Weighted clusters for the transverse-field Ising ferromagnet on the bond-decorated Shastry–Sutherland lattice, J = (−0.6, −1, −0.4), h = 1.5

Spins 1/2 with Pauli matrices X, Y, Z sit on the infinite Shastry–Sutherland lattice with an extra site on every bond. Its 2D cell has 14 sites (A1 to A4, B1 to B8, C1, C2), and B6(0,−1) is B6 shifted by (0,−1) cells. Each cell's 20 bonds form three symmetry classes:
class 1, J₁ = −0.6: A1–B3, A1–B4, A2–B2, A2–B5, A3–B6(0,−1), A3–B8, A4–B1, A4–B7 (making three-site paths)
class 2, J₂ = −1: A1–B1, A1–B2, A2–B4(1,0), A2–B6, A3–B5, A3–B7, A4–B3(0,−1), A4–B8(−1,0) (making three-site paths)
class 3, J₃ = −0.4: A1–C1, A2–C2, A3–C1(1,−1), A4–C2 (making three-site paths)
H = Σ J ZᵢZⱼ − h Σ Xᵢ counts each bond once, with h = 1.5. Bound the ground-state energy per site, e.

Bounds are rounded outwards (lower ones down, upper ones up). Unless stated otherwise, gaps and percentages come from the printed numbers.

Let z₁, z₂, z₃ be the means of ⟨ZZ⟩ over each class and x(A), x(B), x(C) those of ⟨X⟩ over each letter's sites. Then e = −(12/35)z₁ − (4/7)z₂ − (4/35)z₃ − (3/7)x(A) − (6/7)x(B) − (3/14)x(C). A site's X term anticommutes with its half of its bonds, of norm 1.8 at an A site, 0.8 at a B site and 0.4 at a C site. Their squares add, so e ≥ −(2/7)√(1.5² + 1.8²) − (4/7)√(1.5² + 0.8²) − (1/7)√(1.5² + 0.4²) ≥ −1.8627.

Any state bounds e from above. These repeat a unit along the given cell vectors, perhaps with commuting or disjoint gates on top, so that interval arithmetic can evaluate them on the infinite lattice.
optimized unit | repeated by | e ≤
14 unentangled spins | (1,0) (0,1) | −1.6182
14 spins with 20 commuting gates exp(−iθSᶻSᶻ), one a bond, in local axes | (1,0) (0,1) | −1.6437
one 14-site cluster | (1,0) (0,1) | −1.6425
one 14-site cluster joined by one 4-site and one 3-site gate | (1,0) (0,1) | −1.6490

For Anderson's cluster bound, spread one cell's total couplings, −4.8 for z₁, −8 for z₂, −1.6 for z₃, −6 for x(A), −12 for x(B) and −3 for x(C), over the matching terms in a cluster, to make an operator W. Averaged over its symmetry copies, ⟨W⟩ = 14e in the ground state, so e ≥ λ/14 for its lowest eigenvalue λ. The weights can be tuned, and other terms added with weights that cancel over equivalent places, since neither changes that average. These are four of 34 clusters tried with tuned weights, each the best trade-off of bound and simplicity in its size range, except IV, picked as a weaker contrast:
I, a class-2 bond with four of its five neighbours: A1, B1, B2, B4, C1, A4
II, A1 with its five neighbours and two further sites: A1, C1, B3, B4, B1, B2, A2, A4
III, A1 with its five neighbours and five further sites: A1, C1, A3(−1,1), B3, B4, B1, B2, A2(−1,0), A4(0,1), A2, A4
IV, C1 with its two neighbours and eight further sites: C1, A1, A3(−1,1), B3, B4, B6(−1,0), B8(−1,1), A2(−1,0), A4(0,1), C2(−1,0), C2(0,1)

The table has certified lower bounds on e, with the number of free weights in brackets. The gap is from a row's best bound to the best trial state's energy, relative to that energy's magnitude, 1.6490.
cluster | sites | bonds by class | equal weights | tuned weights | added pair terms | added three-site terms | gap | seconds
I | 6 | 2+2+1 | −1.7470 | −1.6916 (5) | −1.6908 (12) | −1.6908 (23) | 2.5% | 0.2
II | 8 | 4+2+1 | −1.7908 | −1.6765 (3) | −1.6756 (5) | none free | 1.6% | 0.2
III | 11 | 4+4+2 | −1.7223 | −1.6661 (7) | −1.6634 (25) | not run | 0.87% | 2
IV | 11 | 4+4+4 | −1.6934 | −1.6876 (3) | −1.6875 (5) | none free | 2.3% | 1
On III, tuned weights close 77% of the gap from −1.7223 and added pair terms 3.7%. The 8 sites of II beat the 11 of IV by 0.0119.

Number the sites of III from 1 to 11. Each row's terms share its weight evenly.
for | terms | equal weight | mean in a ground state of that W | tuned weight
z₁ | 1–4, 1–5 | −2.4 | 0.449 | −3.3
z₁ | 6–11, 7–10 | −2.4 | 0.407 | −1.5
z₂ | 1–6, 1–7 | −4 | 0.551 | −6.1
z₂ | 4–9, 5–8 | −4 | 0.519 | −1.9
z₃ | 1–2 | −0.8 | 0.247 | −1.2
z₃ | 2–3 | −0.8 | 0.217 | −0.4
x(A) | 1 | −1 | 0.530 | −5.1
x(A) | 3 | −1 | 0.971 | 0
x(A) | 8, 9 | −2 | 0.813 | −0.5
x(A) | 10, 11 | −2 | 0.879 | −0.4
x(B) | 4, 5 | −6 | 0.810 | −4.9
x(B) | 6, 7 | −6 | 0.802 | −7.1
x(C) | 2 | −3 | 0.950 | −3
Equal weights let x(A) be 0.530 on site 1 but 0.971 on the equivalent site 3. Tuning gives these two terms the weights −5.1 and 0, and both means become 0.740 in a mixture of the tuned W's lowest states. With these rounded weights, interval Cholesky factorization proves W ≥ −23.3254, so e ≥ −1.6661.

That optimum still tells apart operators that the lattice makes equivalent. Added terms equalize the sets (a), (b) and (c) in turn, each the best of up to four tried, using four of the 18 further free weights.
set | added terms | mean just before its turn | weight
(a) | Z₁Z₃ | 0.353 | −0.261
(a) | Z₁₀Z₁₁ | 0.497 | 0.261
(b) | Z₁Z₈, Z₁Z₉ | 0.374 | −0.054
(b) | Z₁Z₁₀, Z₁Z₁₁ | 0.380 | −0.121
(b) | Z₃Z₉, Z₃Z₈ | 0.449 | 0.175
(c) | Y₁Y₃ | −0.027 | −0.111
(c) | Y₁₀Y₁₁ | 0.089 | 0.111
The 13 earlier weights are now −3.185, −1.615, −6.467, −1.533, −1.197, −0.403, −5.537, −0.006, −0.271, −0.186, −4.414, −7.586, −3. With this rounding, W ≥ −23.2938, so e ≥ −1.6639, a gain of 0.0022. With unrounded weights, the three steps bring 48%, 25% and 27% of the gain. The table's −1.6634 comes from a separate certificate, with all 25 free weights tuned to seven decimals.

The best lower bound is the table's entry for III with added pair terms, whose certificate isn't printed. So −1.6634 ≤ e ≤ −1.6490, which is 0.0308 to 0.0452 below the unentangled state's −1.6182. Quantum Monte Carlo on 896 sites at temperature 1/10 gives an uncertified −1.6512 ± 0.0004, 85% of the way from the lower bound to the upper.
uncertified mean | optimum of cluster III | best trial state | difference × coefficient in e
z₁ | 0.3795 | 0.4066 | −0.0093
z₂ | 0.4529 | 0.4740 | −0.0121
z₃ | 0.2531 | 0.2670 | −0.0016
x(A) | 0.7403 | 0.6951 | 0.0194
x(B) | 0.8460 | 0.8268 | 0.0165
x(C) | 0.9476 | 0.9413 | 0.0014
The last column adds up to 0.0143, which differs from cluster III's gap of 0.0144 owing to rounding.

Retuning cluster III, without added terms, at other values of h gives these bounds, beside some of its uncertified means:
h | e ≥ | x(A) | x(B) | x(C)
0 | −1.0286 | 0.00 | 0.00 | 0.00
0.5 | −1.1035 | 0.15 | 0.30 | 0.54
1 | −1.3157 | 0.38 | 0.58 | 0.81
2 | −2.1119 | 0.89 | 0.94 | 0.98
2.5 | −2.5862 | 0.94 | 0.97 | 0.99
3.5 | −3.5600 | 0.97 | 0.98 | 1.00
Used as a trial state at another h, the original ground state has energy e + (−(2/7)x(A) − (4/7)x(B) − (1/7)x(C))(h − 1.5), which can't be below that row's bound. Since e ≤ −1.6490, h = 2 gives (2/7)x(A) + (4/7)x(B) + (1/7)x(C) ≤ (−2.1119 + 1.6490)/(−0.5) ≤ 0.926 and h = 1 gives (2/7)x(A) + (4/7)x(B) + (1/7)x(C) ≥ (−1.3157 + 1.6490)/0.5 ≥ 0.666.